Weighted clusters for the SU(3) Heisenberg model on the hyperhoneycomb lattice, J = (0.2, 1)

SU(3) spins, each with three colours, sit on the infinite hyperhoneycomb lattice (the three-coordinated net (10,3)-b). Its 3D cell has four sites (A1 to A4), and A2(0,1,0) is A2 shifted by (0,1,0) cells. Each cell's six bonds form two symmetry classes:
class 1, J₁ = 0.2: A1–A4, A2–A3 (making dimers)
class 2, J₂ = 1: A1–A2, A1–A2(0,1,0), A3–A4(0,0,−1), A3–A4(1,0,−1) (making chains)
H = Σ J Pᵢⱼ counts each bond once. Pᵢⱼ swaps two sites' colours. Bound the ground-state energy per site, e.

Bounds are rounded outwards (lower ones down, upper ones up). Unless stated otherwise, gaps and percentages come from the printed numbers.

Let p₁, p₂ be the means of ⟨P⟩ over each class. Then e = 0.1 p₁ + p₂. The contents of Young diagrams with at most three rows show p₂ ≥ −1 on a bond and p₁ + 2p₂ ≥ −2 on a three-arm star (A1, A2, A4, A2(0,1,0)). Multiplying by 0.8 and 0.1 and summing gives e ≥ −1.0000.

Any state bounds e from above. These repeat a unit along the given cell vectors, perhaps with commuting or disjoint gates on top, so that interval arithmetic can evaluate them on the infinite lattice.
optimized unit | repeated by | e ≤
four unentangled spins | (1,0,0) (0,1,0) (0,0,1) | 10⁻⁶
two 10-site clusters | (2,1,0) (1,1,−1) (1,−2,0) | −0.6036
two 10-site clusters joined by three 3-site gates | (2,1,0) (1,1,−1) (1,−2,0) | −0.6312

For Anderson's cluster bound, spread one cell's total couplings, 0.4 for p₁ and 4 for p₂, over the matching terms in a cluster, to make an operator W. Averaged over its symmetry copies, ⟨W⟩ = 4e in the ground state, so e ≥ λ/4 for its lowest eigenvalue λ. The weights can be tuned, and other terms added with weights that cancel over equivalent places, since neither changes that average. These are five of 27 clusters tried with tuned weights, each the best trade-off of bound and simplicity in its size range, except III, picked as a weaker contrast:
I, a class-2 bond with three of its four neighbours: A1, A2, A3, A4, A1(0,−1,0)
II, A1 with its three neighbours and two further sites: A1, A4, A2, A2(0,1,0), A1(0,1,0), A1(0,−1,0)
III, a class-1 bond with its four neighbours: A1, A4, A2, A2(0,1,0), A3(0,0,1), A3(−1,0,1)
IV, A1 with two of its three neighbours and six further sites: A1, A2, A2(0,1,0), A3, A3(0,1,0), A1(0,1,0), A1(0,−1,0), A2(0,−1,0), A2(0,2,0)
V, A1 with two of its three neighbours and eight further sites: A1, A2, A2(0,1,0), A3, A3(0,1,0), A1(0,1,0), A1(0,−1,0), A2(0,−1,0), A2(0,2,0), A1(0,2,0), A1(0,−2,0)

The table has certified lower bounds on e, with the number of free weights in brackets. The gap is from a row's best bound to the best trial state's energy, relative to 0.9979, that state's depth below the infinite-temperature energy 11/30.
cluster | sites | bonds by class | equal weights | tuned weights | added pair terms | added three-site terms | gap | seconds
I | 5 | 2+2 | −0.9729 | −0.9712 (2) | −0.9711 (4) | −0.9711 (7) | 34% | 0.1
II | 6 | 1+4 | −0.7912 | −0.7552 (1) | −0.7521 (2) | −0.7511 (4) | 12% | 0.2
III | 6 | 1+4 | −0.9729 | none free | none free | none free | 34% | <0.1
IV | 9 | 2+6 | −0.7597 | −0.7268 (2) | −0.7222 (8) | −0.7205 (22) | 8.9% | 1
V | 11 | 2+8 | −0.7826 | −0.7202 (3) | −0.7151 (15) | not run | 8.4% | 6
On V, tuned weights close 41% of the gap from −0.7826 and added pair terms 3.4%.

Number the sites of V from 1 to 11. Each row's terms share its weight evenly.
for | terms | equal weight | mean in a ground state of that W | tuned weight
p₁ | 2–4, 3–5 | 0.4 | −0.517 | 0.4
p₂ | 1–2, 1–3 | 1 | −0.689 | 1.9
p₂ | 2–7, 3–6 | 1 | −0.433 | 1.4
p₂ | 6–9, 7–8 | 1 | −0.834 | 0.6
p₂ | 8–11, 9–10 | 1 | −0.967 | 0.1
Equal weights let p₂ be −0.967 on 8–11 but −0.433 on the equivalent 2–7. Tuning gives these two terms the weights 0.050 and 0.70, and both means become −0.711 in a mixture of the tuned W's lowest states. For the Young diagrams [4,4,3], [5,3,3], [5,4,2], [6,3,2], [7,2,2], W's lowest levels are −2.8812, −2.8701, −2.8505, −2.8279, −2.7492, and no other sector goes below the least of them. With these rounded weights, interval Cholesky factorization proves W ≥ −2.8813, so e ≥ −0.7204. The table's −0.7202 comes from a separate certificate, with the weights tuned to seven decimals.

That optimum still tells apart operators that the lattice makes equivalent. Added terms equalize the sets (a), (b) and (c) in turn, each the best of up to four tried, using five of the twelve further free weights.
set | added terms | mean just before its turn | weight
(a) | P on 1–4, 1–5 | 0.253 | −0.03
(a) | P on 4–7, 5–6 | 0.478 | 0.03
(b) | P on 4–6, 5–7 | 0.171 | 0.03
(b) | P on 4–11, 5–10 | −0.096 | −0.03
(c) | P on 1–6, 1–7 | 0.003 | −0.09
(c) | P on 2–3 | 0.044 | 0.01
(c) | P on 2–8, 3–9 | 0.046 | 0.07
(c) | P on 6–10, 7–11 | 0.024 | 0.01
The five earlier weights are now 0.4, 1.85, 1.41, 0.59, 0.15. With this rounding, W ≥ −2.8678, so e ≥ −0.7170, a gain of 0.0034. With unrounded weights, the three steps bring 56%, 30% and 14% of the gain. The table's −0.7151 comes from a separate certificate, with all 15 free weights tuned to seven decimals.

The best lower bound is the table's entry for V with added pair terms, whose certificate isn't printed. So −0.7151 ≤ e ≤ −0.6312, which is 0.6312 to 0.7151 below the unentangled state's 0. Diagonalizing 8 sites with periods (1,1,0) (1,0,−1) (1,−1,0) gives an uncertified −0.5003, which the upper bound rules out for the infinite lattice.
uncertified mean | optimum of cluster V | best trial state | difference × coefficient in e
p₁ | −0.0306 | 0.2975 | 0.0328
p₂ | −0.7120 | −0.6610 | 0.0510
The last column adds up to 0.0838, which differs from cluster V's gap of 0.0839 owing to rounding.

Retuning cluster IV, without added terms, at other values of J₁ gives these bounds, beside its uncertified means:
J₁ | e ≥ | p₁ | p₂
−0.4 | −0.8684 | 0.75 | −0.72
−0.2 | −0.7968 | 0.67 | −0.73
0 | −0.7395 | 0.35 | −0.74
0.4 | −0.7525 | −0.40 | −0.67
0.6 | −0.8049 | −0.65 | −0.61
1 | −0.9727 | −0.95 | −0.50
Used as a trial state at another J₁, the original ground state has energy e + (0.5 p₁)(J₁ − 0.2), which can't be below that row's bound. Since e ≤ −0.6312, J₁ = 1 gives p₁ ≥ (−0.9727 + 0.6312)/0.4 ≥ −0.854 and J₁ = −0.4 gives p₁ ≤ (−0.8684 + 0.6312)/(−0.3) ≤ 0.791.